The 0–0 Franck–Condon factor for ³⁵Cl¹⁹F → ³⁵Cl¹⁹F⁺

In the photoionization of ³⁵Cl¹⁹F, each electronic state has a vibrational Hamiltonian H = −B d²/dρ² + V on ρ = r/rₑ > 0, where r is the bond length and z = 1 − 1/ρ. In cm⁻¹, for the reduced mass 12.31 u, without rotation or electron spin:

³⁵Cl¹⁹F (¹Σ⁺): rₑ = 1.638 Å, B = 0.5104, V = 295900z² − 334000z³ − 486000z⁴ − 1082000z⁵ + 11000000z⁶, fitted to CCSD(T)/def2-TZVPP energies from 1.44 to 1.98 Å.
³⁵Cl¹⁹F⁺ (²Π): rₑ = 1.539 Å, B = 0.5782, V = 372000z² − 452000z³ − 594000z⁴ − 1347000z⁵ + 13000000z⁶, fitted to CCSD(T)/def2-TZVPP energies from 1.35 to 1.85 Å.

Outside those ranges each V is only made to keep a single well. These rounded numbers define the problem. Use energy bounds to enclose q, the squared overlap in r of the two exact ground states. All claims are about this model, not about experiment.

Bounds, including any figure marked "at least", are rounded outwards (lower ones down, upper ones up), with Eckart's ε − L and α rounded up, and β − L down. Percentages, ratios and ⟨V⟩ (as ε less the kinetic energy) come from the printed numbers, but ε − L for several functions does not.

If a trial state has energy ε, and L ≤ E₀ and ε < β ≤ E₁, then Eckart's inequality limits its angle α from the ground state: sin²α ≤ (ε − L)/(β − L), in radians. A better L is Temple's, ε − σ²/(β − ε), where σ² is the energy variance. Kratzer's potential D(z − η)² supplies a first L, and β, through its levels D(1 − η)²(1 − g/n²), with g = D/B and n = v + ½ + √(g + ¼).

For ³⁵Cl¹⁹F, V ≥ 208000(z − 0.0004)² − 0.12 (g = 407520) gives L = 325.1, and V ≥ 209000(z − 0.001)² − 5 gives β = 969.5. The state ρ^758.86 exp(−757ρ) has kinetic energy 0.5104·757²/1516.72 = 192.840 and ⟨V⟩ ≈ 194.283, so ε ≤ 387.123. Then sin²α ≤ 62.1/644.4, and α ≤ 0.316. Its energy variance is 199.1, so Temple's bound is L = 386.780, which gives sin²α ≤ 0.343/582.7 and α ≤ 0.0243. On a grid, uncertified, α = 0.0062.

For ³⁵Cl¹⁹F⁺, V ≥ 249800(z − 0.0004)² − 0.13 (g = 432030) gives L = 379.3, and V ≥ 250000(z − 0.001)² − 1 gives β = 1133.5. The state ρ^798.9 exp(−797ρ) has kinetic energy 0.5782·797²/1596.8 = 230.009 and ⟨V⟩ ≈ 231.994, so ε ≤ 462.003. Then sin²α ≤ 82.8/754.2, and α ≤ 0.338. Its energy variance is 312.3, so Temple's bound is L = 461.537, which gives sin²α ≤ 0.466/671.9 and α ≤ 0.0264. On a grid, uncertified, α = 0.0065.

In r the trial states decay as exp(−462.14896r) and exp(−517.86875r), and peak at 1.6420 and 1.5427 Å. With I(n, k) = Γ(n)/kⁿ their overlap is

I(1558.76, 980.01771)/√(I(1518.72, 924.29792)·I(1598.8, 1035.7375)) ≈ 0.46813 ≈ cos 1.08362.

Angles between states obey the triangle inequality, so with Temple's bounds the exact states are 1.08362 ± 0.0507 apart, and 0.178 ≤ q ≤ 0.263. The table's later rows mix in neighbouring powers of ρ, equally on both sides, and θ is the angle between the two trial states.

functions | L from | ε − L of ³⁵Cl¹⁹F | α of ³⁵Cl¹⁹F | ε − L of ³⁵Cl¹⁹F⁺ | α of ³⁵Cl¹⁹F⁺ | θ | q | width/0.220275 | time
1 | Kratzer | 62.1 | 0.316 | 82.8 | 0.338 | 1.0836 | [0.00, 0.83] | 377% | –
1 | Temple | 0.343 | 0.0243 | 0.466 | 0.0264 | 1.08362 | [0.178, 0.263] | 39% | 7 ms
3 | Temple | 0.341 | 0.0242 | 0.461 | 0.0262 | 1.08351 | [0.179, 0.263] | 38% | 9 ms
5 | Temple | 0.000208 | 0.000598 | 0.000305 | 0.000674 | 1.082308 | [0.2191, 0.2213] | 1.0% | 10 ms
7 | Temple | 1.24×10⁻⁵ | 0.000146 | 1.76×10⁻⁵ | 0.000162 | 1.0822889 | [0.21999, 0.22051] | 0.24% | 20 ms
9 | Temple | 7.83×10⁻⁸ | 1.16×10⁻⁵ | 1.73×10⁻⁷ | 1.61×10⁻⁵ | 1.08228740 | [0.220228, 0.220275] | 0.021% | 30 ms

Three functions gain almost nothing over one. From 1 to 9 functions the sum of Temple's two gaps shrinks 3200000-fold, but that of the angles, which go as their square roots, only 1800-fold. In the last row ³⁵Cl¹⁹F⁺ contributes 58% of the total. Harmonic states exp(−a(r − rₑ)²/2), with a₁ = 283.785 and a₂ = 338.653 Å⁻² and centres 0.099 Å apart, would give q = [2√(a₁a₂)/(a₁ + a₂)]·exp(−0.099²a₁a₂/(a₁ + a₂)) ≈ 0.219330, too low by at least 0.00089. In the Franck–Condon approximation, at least 77.9% of the transitions leave ³⁵Cl¹⁹F⁺ vibrationally excited. The nine functions put the zero-point energies in [387.03615, 387.03616] and [461.88914, 461.88915], so it changes by an amount in [74.85298, 74.85300] cm⁻¹.

Gaps and ratios use the printed bounds unless stated. Intermediate decimals and uncertified values are each rounded from full precision.